Closed-walk bounds for the Γ-matrix Kitaev model on a partly bond-decorated CdSO₄ net, K = (1, 1)

Spins 3/2, each with five anticommuting Hermitian matrices Γ that square to 1, sit on the infinite CdSO₄ net with an extra site on each bond of one kind. Its 3D cell has four sites (A1, A2, B1, B2), and B2(−1,0,0) is B2 shifted by (−1,0,0) cells. Each cell's six bonds form two symmetry classes:
class 1, K₁ = 1: A1–B2, A1–B2(−1,0,0), A2–B1, A2–B1(0,1,0) (making chains)
class 2, K₂ = 1: A1–A2, A1–A2(0,0,1) (original bonds, making chains)
A site uses a different Γ for each of its bonds in H = Σ K ΓᵢΓⱼ. Bound the ground-state energy per site, e, without assuming a flux sector.

Bounds are rounded outwards (lower ones down, upper ones up). Gaps come from the printed bounds.

Kitaev's mapping turns H into free Majorana fermions with conserved bond signs uᵢⱼ = −uⱼᵢ = ±1. For the best signs, e = −⟨|ε|⟩/2, averaged over the eigenvalues ε of Mᵢⱼ = iKuᵢⱼ. Row sums show |ε| ≤ 4. The moments μₙ = ⟨εⁿ⟩ count closed walks, and odd loops cancel against their reverses. Let w₁, w₂, w₃, w₄, w₅ be the mean product of iu around these loops, from −1 (π flux) to 1:
w₁: A1–B2–A1(1,0,0)–A2(1,0,1)–A1(1,0,1)–B2(0,0,1)–A1(0,0,1)–A2(0,0,1), two octagons a cell
w₂: A1–B2–A1(1,0,0)–A2(1,0,0)–B1(1,1,0)–A2(1,1,0)–A1(1,1,0)–B2(0,1,0)–A1(0,1,0)–A2(0,1,1)–B1(0,1,1)–A2(0,0,1), four dodecagons a cell
w₃: A1–A2–B1(0,1,0)–A2(0,1,0)–A1(0,1,0)–B2(0,1,0)–A1(1,1,0)–A2(1,1,0)–B1(1,1,0)–A2(1,0,0)–A1(1,0,0)–B2, two dodecagons a cell
w₄: A1–A2–B1(0,1,0)–A2(0,1,0)–A1(0,1,0)–A2(0,1,1)–A1(0,1,1)–A2(0,1,2)–B1(0,1,2)–A2(0,0,2)–A1(0,0,1)–A2(0,0,1), two dodecagons a cell
w₅: A1–B2–A1(1,0,0)–B2(1,0,0)–A1(2,0,0)–A2(2,0,1)–A1(2,0,1)–B2(1,0,1)–A1(1,0,1)–B2(0,0,1)–A1(0,0,1)–A2(0,0,1), two dodecagons a cell
With ΣK² = 4 at A1 and 2 at B1,
  μ₂ = 3
  μ₄ = 17
  μ₆ = 114
  μ₈ = 825 + 8w₁
  μ₁₀ = 6238 + 200w₁
  μ₁₂ = 48554 + 3216w₁ + 24w₂ + 12w₃ + 12w₄ + 12w₅

Cauchy–Schwarz gives e ≥ −√μ₂/2 ≥ −0.8661. An even polynomial that touches t = |ε| from above at 1 and 5/2 uses more:
  1475 + 2211t² − 272t⁴ + 16t⁶ − 3430t = (t − 1)²(2t − 5)²(59 + 28t + 4t²) ≥ 0.
Averaging gives 3430⟨|ε|⟩ ≤ 5308 for any flux. So e ≥ −1327/1715 > −0.7738.

For a trial sector, take u = 1 along each bond as listed, but −1 on A1–A2(0,0,1), A1(0,0,1)–B2(−1,0,1) and A2(0,0,1)–B1(0,0,1), repeated by (1,0,0), (0,1,0) and (0,0,2). Then w₁ = −1, w₂ = −1, w₃ = 1, w₄ = 1 and w₅ = 1, and this sector has μ₄ = 17 and μ₆ = 114. Hölder's inequality gives e ≤ −√(μ₂³/μ₄)/2 ≤ −0.6301, and polynomials under |ε| of degree 8, 12, 16, 20 and 32 give −0.7013, −0.7181, −0.7248, −0.7279 and −0.7328. An uncertified band sum is −0.7371.

Any even polynomial above |ε| on [0, 4] bounds e from below once every loop is given its worst flux. A linear program picks one of each degree, and Sturm's theorem checks it. The last two columns describe the uncertified optimum, and like the gap they use the loop relations.
degree | loop types | e ≥ | with loop relations | relative gap to −0.7328 | touches at t | w₁, w₂, w₃, w₄
2 | 0 | −0.8661 | −0.8661 | 18% | 1.7 | –
4 | 0 | −0.8277 | −0.8277 | 13% | 1.5, 4.0 | –
6 | 0 | −0.7723 | −0.7723 | 5.4% | 1.0, 2.6 | –
8 | 1 | −0.7684 | −0.7684 | 4.9% | 0.9, 2.6, 4.0 | −1
10 | 1 | −0.7545 | −0.7545 | 3.0% | 0.7, 1.9, 2.8 | −0.38
12 | 5 | −0.7535 | −0.7531 | 2.8% | 0.7, 1.9, 2.8, 4.0 | −0.28, −1, 0.28, −0.44
14 | 7 | −0.7495 | −0.7487 | 2.2% | 0.5, 1.6, 2.5, 2.8 | −0.79, −0.79, 1, 1
16 | 19 | −0.7491 | −0.7479 | 2.1% | 0.5, 1.5, 2.4, 2.8, 4.0 | −0.51, −0.76, 0.27, 1
18 | 32 | −0.7477 | −0.7453 | 1.7% | 0.5, 1.3, 2.1, 2.7, 2.9 | −0.33, −0.33, −0.33, 0.33
20 | 111 | −0.7475 | −0.7450 | 1.7% | 0.4, 1.3, 2.1, 2.7, 2.9, 4.0 | −0.33, −0.33, −0.33, 0.33
Loops of types 1 and 2 merge into one of type 3, whose sign is their product. That relation requires −w₁ − w₂ − w₃ ≤ 1. Without the relations, the optimum at degree 18 has w₁ = −0.79, w₂ = −1 and w₃ = −1, which makes the left side 2.79.

The best lower bound is the table's entry for degree 20 with loop relations, from a separate polynomial that isn't printed. So −0.7450 ≤ e ≤ −0.7328. The 0.0122 between the bounds is too wide for this energy argument to fix the sign of w₁, w₂ or w₃. Only w₁, w₂ and w₃ were tested in this way.